Bound states of a tree with three attractive vertices and one lead

The wires are AB, AC, CD, CE, DF of length 2. A half-infinite lead starts at C. A continuous ψ has the energy ∫ψ′² + Σαψ(vertex)², with α = −2 at A, D and E; α = 0 at B, C and F. Count the levels λ = −κ² below the continuum, and bound them.

Bounds on λ and κ are rounded outwards (lower ones down, upper ones up), and for the supersolution κ coth κℓ is rounded down and κ/sinh κℓ up. Percentages come from the printed bounds, and are rounded up.

For given vertex values, named after the vertices, the least energy is approached with ψ linear on the wires and nearly constant on the leads:

−A² + B²/2 + 3C²/2 − D² − 3E²/2 + F²/2 − AB − AC − CD − CE − DF
= (1/2)(B − A)² − (3/2)(A + C/3)² − (3/2)(E + C/3)² + (11/6)(C − 3D/11)² − (25/22)(D + 11F/25)² + (18/25)F².

With three negative squares, there are exactly three negative levels.

Cutting every wire at its midpoint lowers all levels, and forcing ψ = 0 at a vertex's neighbours raises the lowest. Either way, each attractive vertex is left at the centre of a star, whose κ solves one equation.

vertex | cut star | pinned star
A, D | κ[2 tanh(κ)] = 2, κ ≤ 1.2 | κ[2 coth(2κ)] = 2, κ ≥ 0.957
E | κ[tanh(κ)] = 2, κ ≤ 2.066 | κ[coth(2κ)] = 2, κ ≥ 1.99

So −4.27 ≤ λ₁ ≤ −3.96.

For given vertex values, the least energy plus κ²∫ψ² is a quadratic form. Its matrix Q has the diagonal α + κ×(leads) + Σκ coth κℓ and the off-diagonals −κ/sinh κℓ. At κ = 2, (κ coth κℓ, κ/sinh κℓ) is (2.001, 0.074) for ℓ = 2. Rounded down and applied to (1, 1, 1, 1, 100, 1), Q gives

A: 2.002×1 − 0.074×(1 + 1) = 1.854
B: 2.001×1 − 0.074×1 = 1.927
C: 8.003×1 − 0.074×(1 + 1 + 100) = 0.455
D: 2.002×1 − 0.074×(1 + 1) = 1.854
E: 0.001×100 − 0.074×1 = 0.026
F: 2.001×1 − 0.074×1 = 1.927

Such a positive vector with no negative row (a supersolution) makes Q positive semidefinite, so λ₁ ≥ −4. In general Q has one negative pivot for each level below −κ². Take the pivots from A to F.

At κ = 2 they are 2.00, 2.00, 8.00, 2.00, 0.00067, 2.00, and at 1.999 the negative one is E's −0.00033, so −4.0000 ≤ λ₁ ≤ −3.9960.
At κ = 1.017 they are 0.105, 0.353, 2.09, 0.070, −1.00, 0.021, and at 1.016 the negative ones are E's −1.0 and F's −0.045, so −1.0343 ≤ λ₂ ≤ −1.0322.
At κ = 1 they are 0.075, 0.019, −52.5, 0.076, −0.961, 0.038, and at 0.999 the negative ones are B's −0.0092, E's −0.96 and F's −0.018, so −1.0000 ≤ λ₃ ≤ −0.9980.

Against those upper bounds, κ² of the deepest cut stars overstates the binding energies by at most 6.9%, 40% and 45%, and the supersolution, with κ set just above the numerical ground state's, overstates the first by at most 0.11%.

With R the inverse of the zero-energy form's matrix, changing one α by −1/Rᵥᵥ makes that form singular, and a level passes through zero.

vertex | α | Rᵥᵥ | the count becomes
A | −2 | −11/18 | 2 for α ≥ −4/11 ≈ −0.364
B | 0 | 25/18 | 4 for α < −18/25 ≈ −0.720
C | 0 | 1/2 | 4 for α < −2
D | −2 | −11/18 | 2 for α ≥ −4/11 ≈ −0.364
E | −2 | −11/18 | 2 for α ≥ −4/11 ≈ −0.364
F | 0 | 25/18 | 4 for α < −18/25 ≈ −0.720